Quantum Max Cut on a graph with 7 vertices and 12 edges

On 7 qubits, hᵢⱼ = (1 − SWAPᵢⱼ)/2 projects on a singlet. Bound the top eigenvalue λ of Σ hᵢⱼ over the 12 edges 1–2, 1–7, 2–3, 2–4, 3–4, 3–5, 3–7, 4–5, 4–6, 5–6, 5–7, 6–7.

Bounds are rounded outwards (lower ones down, upper ones up). Percentages come from the printed bounds, and the share of λ that the matching achieves is rounded down.

Any state's score bounds λ from below. A maximum cut, {1,3,5,6} | {2,4,7}, misses 2–4, 3–5, 5–6, and scores 9/2 as a product state. Singlets on the matching 1–7, 3–5, 4–6 leave 1/4 on the other edges, and score 3 + 9/4 = 5.25.

From above, a star of d edges has Σh ≤ (d+1)/2, so the positive parts of 2⟨h⟩ − 1 form a fractional matching. Its dual, yᵢ + yⱼ ≥ 1 with y = 1/2 on every vertex, gives λ ≤ (12 + 3.5)/2 = 7.75.

Squares of Hermitian operators are nonnegative, and expand by h² = h and {hᵢⱼ, hᵢₖ} = (hᵢⱼ + hᵢₖ − hⱼₖ)/2.
  (3 − 2(h₁₂ + h₁₇))² = 9 − 6(h₁₂ + h₁₇) − 2h₂₇, weight 25
  (2 − (h₁₂ + h₂₃ + h₂₄))² = 4 − 2(h₁₂ + h₂₃ + h₂₄) − 0.5(h₁₃ + h₁₄ + h₃₄), weight 64
  (9 − 5(h₄₆ + h₆₇) − 4h₅₆)² = 81 − 42.5(h₄₆ + h₆₇) − 36h₅₆ − 10(h₄₅ + h₅₇) − 12.5h₄₇, weight 3
  (9 − 4h₁₇ − 3h₃₇ − 2h₅₇ − 5h₆₇)² = 81 − 36h₁₇ − 28.5h₃₇ − 20h₅₇ − 42.5h₆₇ − 6h₁₃ − 4h₁₅ − 10h₁₆ − 3h₃₅ − 7.5h₃₆ − 5h₅₆, weight 4
  (3 − 2(h₂₃ + h₂₄ + h₃₄))² = 9 − 6(h₂₃ + h₂₄ + h₃₄), weight 28
  (3 − 2(h₃₄ + h₃₅ + h₄₅))² = 9 − 6(h₃₄ + h₃₅ + h₄₅), weight 16
  (3 − 2(h₃₅ + h₃₇ + h₅₇))² = 9 − 6(h₃₅ + h₃₇ + h₅₇), weight 31
  (3 − 2(h₄₅ + h₄₆ + h₅₆))² = 9 − 6(h₄₅ + h₄₆ + h₅₆), weight 28
The weighted sum is ≥ 0, with constant 25×9 + 64×4 + 3×81 + 4×81 + 28×9 + 16×9 + 31×9 + 28×9 = 1975. Dropping non-edges, each coefficient of −h should reach 296:
  1–2: 25×6 + 64×2 = 278, short by 18
  1–7: 25×6 + 4×36 = 294, short by 2
  2–3: 64×2 + 28×6 = 296
  2–4: 64×2 + 28×6 = 296
  3–4: 64×0.5 + 28×6 + 16×6 = 296
  3–5: 4×3 + 16×6 + 31×6 = 294, short by 2
  3–7: 4×28.5 + 31×6 = 300
  4–5: 3×10 + 16×6 + 28×6 = 294, short by 2
  4–6: 3×42.5 + 28×6 = 295.5, short by 0.5
  5–6: 3×36 + 4×5 + 28×6 = 296
  5–7: 3×10 + 4×20 + 31×6 = 296
  6–7: 3×42.5 + 4×42.5 = 297.5
Since h ≤ 1, λ ≤ (1975 + 24.5)/296 < 6.7551.

Diagonalization certifies 6.12296 ≤ λ ≤ 6.12297. Measured from the lower end, the stars are 27% off and these squares 10%. At level k of a hierarchy, a semidefinite program finds the best sum of squares of degree-k polynomials in Paulis or swaps:
  Pauli level 1 (21 moments): λ ≤ 8.2040, 34% off
  swap level 1 (126 moments): λ ≤ 6.2983, 2.9% off
  Pauli level 2 (126 moments): λ ≤ 6.2428, 2.0% off
  swap level 2 (231 moments, 1 s): λ ≤ 6.12297, <0.001% off

Uncertified ⟨h⟩ at swap level 1 (in brackets, the top eigenstate): 0.74 (0.66) on 1–2, 0.63 (0.61) on 1–7, 0.61 (0.71) on 2–3, 0.44 (0.43) on 2–4, 0.35 (0.24) on 3–4, 0.57 (0.36) on 3–5, 0.53 (0.58) on 3–7, 0.50 (0.88) on 4–5, 0.59 (0.43) on 4–6, 0.37 (0.17) on 5–6, 0.31 (0.38) on 5–7, 0.65 (0.68) on 6–7. The relaxation puts 7.712 on the 21 pairs within {1…7}, where a total spin ≥ 1/2 allows (7 − 1)(7 + 3)/8 = 7.5. That constraint alone gives 6.1935, closing 60% of the gap.

Total spin 7/2 scores 0. For each lower total spin S, the top eigenvalue, and its bound from swap level 1 with ⟨hS²⟩ = S(S+1)⟨h⟩ imposed:
  S = 5/2, irrep [6,1], dimension 7 − 1 = 6: x/2 ≈ 2.960, where x⁴ − 16x³ + 91x² − 214x + 169 = 0; bound 2.961
  S = 3/2, irrep [5,2], dimension 21 − 7 = 14: 5.062; bound 5.085
  S = 1/2, irrep [4,3], dimension 35 − 21 = 14: 6.123; bound 6.182
Only S = 1/2 has a bound reaching λ.

By the printed squares alone, the matching achieves 5.25/6.7551 ≥ 77.7% of λ.